Building a superpotential for a rounded cone, one function at a time

In the continuum in three dimensions, H = −∇² + V(r) (ħ = 1, mass ½), with V(r) = 0.2√(1 + r²). Bound the lowest level E with ℓ = 0 and with ℓ = 1 by factorizing H. Errors are relative to the kinetic energy.

Bounds are rounded outwards (lower ones down, upper ones up). Errors come from the printed numbers, unless stated otherwise.

For ℓ = 0 and any φ(r), let A = d/dr − 1/r + φ. On reduced radial functions H = A†A + L, where L = V + φ′ + 2φ/r − φ², so E ≥ inf L (Barta), as A†A ≥ 0. If the solution of Au = 0 has a finite norm and energy, it gives the upper bound ⟨L⟩. Maximizing inf L is a convex problem. Of 32 candidate terms, each step adds the one that does best and can be rounded and proved in interval arithmetic, with near ties going to the shorter formula. A few of the others, picked by rank, are compared with it, using unrounded and uncertified optima. The tables give each step's bounds, L at a few radii, and the time to round and prove the lower bound. Errors are measured from the middle of the node count's interval.

1. Alone, r e^(−0.1r) leaves an error of 5.0%. Using r/√(25 + r²) instead would make it 1.4 times as large, and using r e^(−0.01r²) instead would make it 3.4 times as large. With φ = 0.23r e^(−0.1r), L = 0.2√(1 + r²) + 0.69e^(−0.1r) − 0.023r e^(−0.1r) − 0.0529r²e^(−0.2r) ≥ 0.83, tightest at r ≈ 2.7.
2. Adding r e^(−0.04r²) removes 84% of the error. That gain would be 95% as large with r/(25 + r²), under 1% with e^(−2r) and under 1% with a constant. With φ = 0.278r e^(−0.1r) − 0.0428r e^(−0.04r²), L = 0.2√(1 + r²) + 0.834e^(−0.1r) − 0.0278r e^(−0.1r) − 0.077284r²e^(−0.2r) − 0.1284e^(−0.04r²) + 0.003424r²e^(−0.04r²) + 0.0237968r²e^(−0.02r(5 + 2r)) − 0.00183184r²e^(−0.08r²) ≥ 0.8406, tightest at r ≈ 2.1 and 4.5.
3. Adding r/√(0.25 + r²) removes 44% of the error. That gain would be 82% as large with r/(0.25 + r²), under 1% with e^(−2r) and under 1% with a constant. With φ = 0.276r e^(−0.1r) − 0.037r e^(−0.04r²) − 0.0096r/√(0.25 + r²), φ′ = 0.0276(10 − r)e^(−0.1r) + 0.00148(2r² − 25)e^(−0.04r²) − 0.0192/(1 + 4r²)^(3/2) and L ≥ 0.8415, tightest at r ≈ 1.5 and 4.0.
4. Adding r/(25 + r²) removes 43% of the error. That gain would be 68% as large with r e^(−0.01r²). With φ = 0.26r e^(−0.1r) − 0.06r e^(−0.04r²) − 0.0101r/√(0.25 + r²) + 0.96r/(25 + r²), φ′ = 0.026(10 − r)e^(−0.1r) + 0.0024(2r² − 25)e^(−0.04r²) − 0.0202/(1 + 4r²)^(3/2) − 0.96(5 + r)(r − 5)/(25 + r²)² and L ≥ 0.84199, tightest at r ≈ 2.0 and 4.5.

A validated node count gives 0.842652 < E < 0.842653, with a kinetic energy near 0.255.
step | lower | error | upper | error | L(0.4) | L(1.5) | L(2.6) | L(4) | L(6) | time
1 | 0.83 | 5.0% | u ∉ L² | – | 0.862 | 0.837 | 0.830 | 0.845 | 0.946 | 10 ms
2 | 0.8406 | 0.80% | u ∉ L² | – | 0.8709 | 0.8420 | 0.8410 | 0.8411 | 0.8512 | 30 ms
3 | 0.8415 | 0.45% | u ∉ L² | – | 0.8441 | 0.8416 | 0.8421 | 0.8416 | 0.8590 | 70 ms
4 | 0.84199 | 0.26% | u ∉ L² | – | 0.84233 | 0.84214 | 0.84218 | 0.84226 | 0.85119 | 90 ms

Refitting without one term multiplies the final unrounded error by 18 (r e^(−0.1r)), 3.4 (r e^(−0.04r²)), 3.2 (r/√(0.25 + r²)) and 1.7 (r/(25 + r²)). At step 4 the dual optimum (uncertified), the lowest-energy distribution that these terms can't rule out, puts probabilities 0.04, 0.68 and 0.28 at r ≈ 0.320, 2.15 and 4.52. Its ⟨r⟩ ≈ 2.74 and ⟨V⟩ ≈ 0.590 compare with the true 2.73 and 0.588.

For ℓ = 1, L = V + φ′ + 4φ/r − φ².

1. Alone, r/√(25 + r²) leaves an error of 6.0%. Using r e^(−0.1r) instead would make it 1.1 times as large, and using r e^(−0.01r²) instead would make it 1.7 times as large. With φ = 0.96r/√(25 + r²), L = 0.2√(1 + r²) + 4.8/√(25 + r²) − 0.9216r²/(25 + r²) − 0.96r²/(25 + r²)^(3/2) ≥ 1.156, tightest at r ≈ 4.0. Here u = r² exp(−0.96√(25 + r²)).
2. Adding r e^(−0.04r²) removes 18% of the error. That gain would be 77% as large with r/√(100 + r²). With φ = 1.1r/√(25 + r²) − 0.0278r e^(−0.04r²), L = 0.2√(1 + r²) − 0.139e^(−0.04r²) + 0.002224r²e^(−0.04r²) + 5.5/√(25 + r²) − 0.00077284r²e^(−0.08r²) + 0.06116r²e^(−0.04r²)/√(25 + r²) − 1.21r²/(25 + r²) − 1.1r²/(25 + r²)^(3/2) ≥ 1.16, tightest at r ≈ 0 and 4.8. Here u = r² exp(−1.1√(25 + r²) − 0.3475e^(−0.04r²)).
3. Adding r/√(4 + r²) removes 92% of the error. That gain would be about as large with r e^(−0.5r). With φ = 1.074r/√(25 + r²) − 0.066r e^(−0.04r²) + 0.0933r/√(4 + r²), φ′ = 26.85/(25 + r²)^(3/2) + 0.00264(2r² − 25)e^(−0.04r²) + 0.3732/(4 + r²)^(3/2) and L ≥ 1.1768, tightest at r ≈ 2.8 and 5.3.

A validated node count gives 1.1782850 < E < 1.1782851, with a kinetic energy near 0.374.
step | lower | error | upper | error | L(1) | L(2.5) | L(3.8) | L(5.3) | L(8) | time
1 | 1.156 | 6.0% | 1.1814 | 0.83% | 1.182 | 1.179 | 1.157 | 1.180 | 1.385 | 20 ms
2 | 1.16 | 4.9% | 1.17868 | 0.11% | 1.186 | 1.194 | 1.170 | 1.163 | 1.274 | 50 ms
3 | 1.1768 | 0.40% | 1.178357 | 0.019% | 1.1805 | 1.1770 | 1.1775 | 1.1769 | 1.2239 | 80 ms